Squares of spin sums for a Heisenberg magnet on a graph of six sites and ten bonds

Site i has spin sᵢ and spin vector Sᵢ (ħ = 1). Enclose the lowest eigenvalue E₀ of
  (a) H = 2S₁·S₂ + 2S₁·S₃ − S₂·S₃ + 2S₂·S₄ + 2S₂·S₅ − S₃·S₄ − S₃·S₅ + 2S₃·S₆ + 2S₄·S₅ + 2S₅·S₆, with all spins 7/2
  (b) H = 4S₁·S₂ + 2S₁·S₃ + 4S₂·S₃ + 2S₂·S₄ + 2S₂·S₅ + 4S₃·S₄ + 4S₃·S₅ + 2S₃·S₆ + 2S₄·S₅ + 3S₅·S₆, with all spins 5/2
  (c) H = 2S₁·S₂ + 2S₁·S₃ + 3S₂·S₃ + 3S₂·S₄ + 2S₂·S₅ + 3S₃·S₄ + 3S₃·S₅ + 2S₃·S₆ + 3S₄·S₅ + 2S₅·S₆, with all spins 7/2

Bounds are rounded outwards (lower ones down, upper ones up). Percentages come from the rounded numbers as printed, and those for product states are rounded up.

(a) Each Sᵢ² is a number, so any diagonal may be added to the matrix of couplings. The diagonal (4, 3, 5, 3, 3, 4) makes it positive semidefinite:
  2H + 4S₁² + 3S₂² + 5S₃² + 3S₄² + 3S₅² + 4S₆² = (2S₁ + S₂ + S₃)² + (S₃ + S₅ + 2S₆)² + 2(S₂ − S₃ + S₄ + S₅)² + (S₃ + S₄)².
So E₀ ≥ −[4·(63/4) + 3·(63/4) + 5·(63/4) + 3·(63/4) + 3·(63/4) + 4·(63/4)]/2 = −693/4 = −173.25. Not every square can vanish:
  (2S₁ + S₂ + S₃)² ≥ 7. With A = S₁ and B = S₂ + S₃ it equals 2(A + B)² + 2A² − B², which is least when A + B, A and B have the spins 5/2, 7/2 and 6.
  (S₃ + S₅ + 2S₆)² ≥ 7. With A = S₃ + S₅ and B = S₆ it equals 2(A + B)² − A² + 2B², which is least when the spins are 5/2, 6 and 7/2.
  (S₂ − S₃ + S₄ + S₅)² ≥ 7. With A = S₂ + S₄ + S₅ and B = S₃ it equals −(A + B)² + 2A² + 2B², which is least when the spins are 6, 5/2 and 7/2.
This adds [7 + 7 + 2·7]/2, and E₀ ≥ −637/4 = −159.25.

For an upper bound, take coherent spins in a plane, with sites 1 to 6 at 0°, 180°, 180°, 0°, 180°, 0°. Each bond gives its coupling times sᵢsⱼ times a cosine. Leaving out any zeros, ⟨H⟩ = (49/2)·(−1) + (49/2)·(−1) − 49/4 + (49/2)·(−1) + 49/2 − (49/4)·(−1) − 49/4 + (49/2)·(−1) + (49/2)·(−1) + (49/2)·(−1) = −539/4 = −134.75. For classical vectors of lengths sᵢ the same identity gives H ≥ −539/4, so this is a classical ground state.

To do better, take the state with
  S₁ + S₄ + S₆ (spin 21/2) and S₂ + S₃ + S₅ (spin 21/2) coupled to spin 0, with scalar product −483/4
In a group of sites at its largest spin p, Sᵢ acts as sᵢ/p times the group's spin, and an inner bond gives sᵢsⱼ. This gives ⟨H⟩ = 2·(−161/12) + 2·(−161/12) − 49/4 + 2·(−161/12) + 2·(49/4) + 161/12 − 49/4 + 2·(−161/12) + 2·(−161/12) + 2·(−161/12) = −1771/12 ≤ −147.5833.

Hence −159.25 ≤ E₀ ≤ −147.5833, a gap of 7.9% of the trial energy's depth below the spectrum's mean (at 0).

(b) The diagonal (4, 6, 7, 4, 5, 3) makes the couplings positive semidefinite:
  2H + 4S₁² + 6S₂² + 7S₃² + 4S₄² + 5S₅² + 3S₆² = (2S₁ + 2S₂ + S₃)² + (1/3)(2S₃ + 3S₅ + 3S₆)² + 2(S₂ + S₃ + S₄ + S₅)² + 2(S₃ + S₄)² + (2/3)S₃².
So E₀ ≥ −[4·(35/4) + 6·(35/4) + 7·(35/4) + 4·(35/4) + 5·(35/4) + 3·(35/4)]/2 = −1015/8 = −126.875. Also
  (2S₁ + 2S₂ + S₃)² ≥ 11/4. With A = S₁ + S₂ and B = S₃ it equals 2(A + B)² + 2A² − B², which is least when the spins are 3/2, 1 and 5/2.
  (2S₃ + 3S₅ + 3S₆)² ≥ 5. With A = S₃ and B = S₅ + S₆ it equals 6(A + B)² − 2A² + 3B², which is least when the spins are 1/2, 5/2 and 2.
  S₃² ≥ 35/4, as its spin is at least 5/2.
This adds [11/4 + (1/3)·5 + (2/3)·(35/4)]/2, and E₀ ≥ −487/4 = −121.75.

For an upper bound, take coherent spins in a plane, with sites 1 to 6 at 0°, 150°, 240°, 60°, 330°, 120°. Then ⟨H⟩ = 25·(−√3/2) + (25/2)·(−1/2) + (25/2)·(−1) + 25·(−1) + (25/2)·(−1/2) + (75/4)·(−√3/2) = −50 − 175√3/8 ≤ −87.8886. For classical vectors the same identity gives H ≥ −725/8, so no product state is more than 3.2% deeper.

To do better, take the state with
  S₁ + S₅ (spin 5) and S₂ + S₆ (spin 5) coupled to spin 0, with scalar product −30
  the singlet S₃·S₄ = −35/4
A bond between separate factors of the state gives ⟨Sᵢᶻ⟩⟨Sⱼᶻ⟩. This gives ⟨H⟩ = 4·(−15/2) + 2·(−15/2) + 4·(−35/4) + 3·(−15/2) = −205/2 = −102.5.

Hence −121.75 ≤ E₀ ≤ −102.5, a gap of 19% of the trial energy's depth below the spectrum's mean (at 0).

(c) The diagonal (3, 10/3, 14/3, 5, 10/3, 3) makes the couplings positive semidefinite:
  2H + 3S₁² + (10/3)S₂² + (14/3)S₃² + 5S₄² + (10/3)S₅² + 3S₆² = (1/3)(3S₁ + 2S₂ + 2S₃)² + (1/3)(2S₃ + 2S₅ + 3S₆)² + (1/5)(3S₂ + 3S₃ + 5S₄ + 3S₅)² + (1/45)(3S₂ − 2S₃ + 3S₅)² + (1/9)S₃².
So E₀ ≥ −[3·(63/4) + (10/3)·(63/4) + (14/3)·(63/4) + 5·(63/4) + (10/3)·(63/4) + 3·(63/4)]/2 = −1407/8 = −175.875. Also
  (3S₁ + 2S₂ + 2S₃)² ≥ 39/4. With A = S₁ and B = S₂ + S₃ it equals 6(A + B)² + 3A² − 2B², which is least when the spins are 3/2, 7/2 and 5.
  (2S₃ + 2S₅ + 3S₆)² ≥ 39/4. With A = S₃ + S₅ and B = S₆ it equals 6(A + B)² − 2A² + 3B², which is least when the spins are 3/2, 5 and 7/2.
  (3S₂ + 3S₃ + 5S₄ + 3S₅)² ≥ 33. With A = S₂ + S₃ + S₅ and B = S₄ it equals 15(A + B)² − 6A² + 10B², which is least when the spins are 2, 11/2 and 7/2.
  (3S₂ − 2S₃ + 3S₅)² ≥ 33. With A = S₂ + S₅ and B = S₃ it equals −6(A + B)² + 15A² + 10B², which is least when the spins are 11/2, 2 and 7/2.
  S₃² ≥ 63/4, as its spin is at least 7/2.
This adds [(1/3)·(39/4) + (1/3)·(39/4) + (1/5)·33 + (1/45)·33 + (1/9)·(63/4)]/2, and E₀ ≥ −2017/12 ≥ −168.0834.

For an upper bound, take coherent spins in a plane, with sites 1 to 6 at 0°, 210°, 150°, 330°, 90°, 300°. Then ⟨H⟩ = (49/2)·(−√3/2) + (49/2)·(−√3/2) + (147/4)·(1/2) + (147/4)·(−1/2) + (49/2)·(−1/2) + (147/4)·(−1) + (147/4)·(1/2) + (49/2)·(−√3/2) + (147/4)·(−1/2) + (49/2)·(−√3/2) = −49 − 49√3 ≤ −133.8704. For classical vectors the same identity gives H ≥ −3283/24, so no product state is more than 2.2% deeper.

To do better, take the state with
  S₁ + S₄ (spin 7) and S₂ + S₃ (spin 7) coupled to spin 0, with scalar product −56
  the singlet S₅·S₆ = −63/4
This gives ⟨H⟩ = 2·(−14) + 2·(−14) + 3·(49/4) + 3·(−14) + 3·(−14) + 2·(−63/4) = −539/4 = −134.75.

Hence −168.0834 ≤ E₀ ≤ −134.75, a gap of 25% of the trial energy's depth below the spectrum's mean (at 0).